Landau levels with both Rashba and Dresselhaus coupling

An electron in the continuum plane has H = ½π² + 0.4(σ_xπ_y − σ_yπ_x) + ½(σ_xπ_x − σ_yπ_y) − 0.125σ_z, with π = p + 0.25(−y, x) for a field B = 0.5, Pauli matrices σ and ħ = m = e = 1. With n the Landau index, the parity (−1)ⁿσ_z is conserved. Enclose E, the lowest Landau level of parity −1.

Bounds, including intermediate ones, are rounded outwards (lower ones down, upper ones up). Relative gaps and percentages come from the printed numbers.

The state (n, σ_z) has energy ½(n + ½) − 0.125σ_z. The Rashba term joins (n, ↑) to (n + 1, ↓), with the squared element 2·0.5·0.4²(n + 1) = 0.16(n + 1). The Dresselhaus term joins (n, ↓) to (n + 1, ↑), with 0.25(n + 1). The sector is a chain with energies aᵢ and bonds bᵢ from i to i + 1:
i | n, spin | aᵢ | bᵢ²
0 | 0, ↓ | 0.375 | 0.25
1 | 1, ↑ | 0.625 | 0.32
2 | 2, ↓ | 1.375 | 0.75
3 | 3, ↑ | 1.625 | 0.64
4 | 4, ↓ | 2.375 | 1.25
5 | 5, ↑ | 2.625 | 0.96
6 | 6, ↓ | 3.375 | 1.75
7 | 7, ↑ | 3.625 | 1.28
8 | 8, ↓ | 4.375 | 2.25
9 | 9, ↑ | 4.625 | 1.6

Completing the square on the lowering operator leaves 0.25 − 0.125 − 0.32 = −0.195 for ↑ and 0.25 + 0.125 − 0.5 = −0.125 for ↓, so H ≥ −0.195.

Cutting the chain gives upper bounds. For lower bounds, Cauchy–Schwarz trades each bond b of the tail for shifts −w and −b²/w of its two sites. If the tail then stays above ε, there are at most as many levels below ε as negative pivots dᵢ = aᵢ − ε − bᵢ²/dᵢ₊₁.

Keep 4 sites, with w alternating between 0.32 and 0.51 from b₃ on. Site 4 becomes 2.375 − 0.51 − 0.64/0.32 ≥ −0.135, and site 5 becomes 2.625 − 0.32 − 1.25/0.51 ≥ −0.146. Every two sites these rise by 0 and 0.020. At ε = −0.158:
  d₃ = 1.783 − 0.32 ≈ 1.463
  d₂ = 1.533 − 0.75/1.463 ≈ 1.020355
  d₁ = 0.783 − 0.32/1.020355 ≈ 0.469384
  d₀ = 0.533 − 0.25/0.469384 ≈ 0.00039
With no negative pivots, E ≥ −0.158. The plain cut at ε = −0.146 has
  d₃ = 1.771
  d₂ = 1.521 − 0.75/1.771 ≈ 1.0975
  d₁ = 0.771 − 0.32/1.0975 ≈ 0.47943
  d₀ = 0.521 − 0.25/0.47943 ≈ −0.00045
With one negative pivot, E ≤ −0.146.

Keep 8 sites, with w alternating between 0.32 and 0.51 from b₇ on. Site 8 becomes 4.375 − 0.51 − 1.28/0.32 ≥ −0.1350000, and site 9 becomes 4.625 − 0.32 − 2.25/0.51 ≥ −0.1067648. Every two sites these rise by 0 and 0.020. At ε = −0.1576620:
  d₇ = 3.782662 − 0.32 ≈ 3.462662
  d₆ = 3.532662 − 1.75/3.462662 ≈ 3.0272705
  d₅ = 2.782662 − 0.96/3.0272705 ≈ 2.46554465
  d₄ = 2.532662 − 1.25/2.46554465 ≈ 2.02567463
  d₃ = 1.782662 − 0.64/2.02567463 ≈ 1.466717874
  d₂ = 1.532662 − 0.75/1.466717874 ≈ 1.021316217
  d₁ = 0.782662 − 0.32/1.021316217 ≈ 0.469340822
  d₀ = 0.532662 − 0.25/0.469340822 ≈ 0.000000045
With no negative pivots, E ≥ −0.1576620. The plain cut at ε = −0.1576554 has
  d₇ = 3.7826554
  d₆ = 3.5326554 − 1.75/3.78266 ≈ 3.07002
  d₅ = 2.7826554 − 0.96/3.07002 ≈ 2.469954
  d₄ = 2.5326554 − 1.25/2.469954 ≈ 2.026573
  d₃ = 1.7826554 − 0.64/2.026573 ≈ 1.46685133
  d₂ = 1.5326554 − 0.75/1.46685133 ≈ 1.02135614
  d₁ = 0.7826554 − 0.32/1.02135614 ≈ 0.46934647
  d₀ = 0.5326554 − 0.25/0.46934647 ≈ −0.00000015
With one negative pivot, E ≤ −0.1576554.

In exact arithmetic, with gaps relative to the cyclotron energy 0.5:
sites | first w | lower | upper | relative gap | seconds
1 | 0.54 | −0.17 | 0.38 | 1.1 | 0.03
2 | 0.32 | −0.17 | −0.01 | 0.32 | 0.04
3 | 0.52 | −0.159 | −0.108 | 0.10 | 0.03
4 | 0.32 | −0.158 | −0.146 | 0.024 | 0.03
5 | 0.51 | −0.1577 | −0.1548 | 0.0058 | 0.03
6 | 0.32 | −0.15767 | −0.15725 | 8.4e-4 | 0.03
8 | 0.32 | −0.1576620 | −0.1576554 | 1.3e-5 | 0.04
10 | 0.32 | −0.157661932 | −0.157661872 | 1.2e-7 | 0.04
12 | 0.32 | −0.15766193139 | −0.15766193103 | 7.2e-10 | 0.04

The eigenstate's weights on sites 0 to 7 are about 0.3805, 0.4319, 0.1325, 0.0462, 0.0072, 0.0015, 1.6e-4 and 2.3e-5 (uncertified). They give ⟨σ_z⟩ ≈ −0.041. Second-order perturbation theory from site 0 gives 0.375 − 0.25/0.25 ≈ −0.625, which is below the best lower bound by 93% of 0.5.

The first three levels of each parity:
parity | level | lower | upper
+1 | 1 | −0.17169 | −0.17168
+1 | 2 | 0.28162 | 0.28163
+1 | 3 | 0.80123 | 0.80124
−1 | 1 | −0.15767 | −0.15766
−1 | 2 | 0.38008 | 0.38009
−1 | 3 | 0.88972 | 0.88973
The ground level has parity +1, and the first gap lies between 0.01401 and 0.01403, against 0.25 without spin–orbit coupling.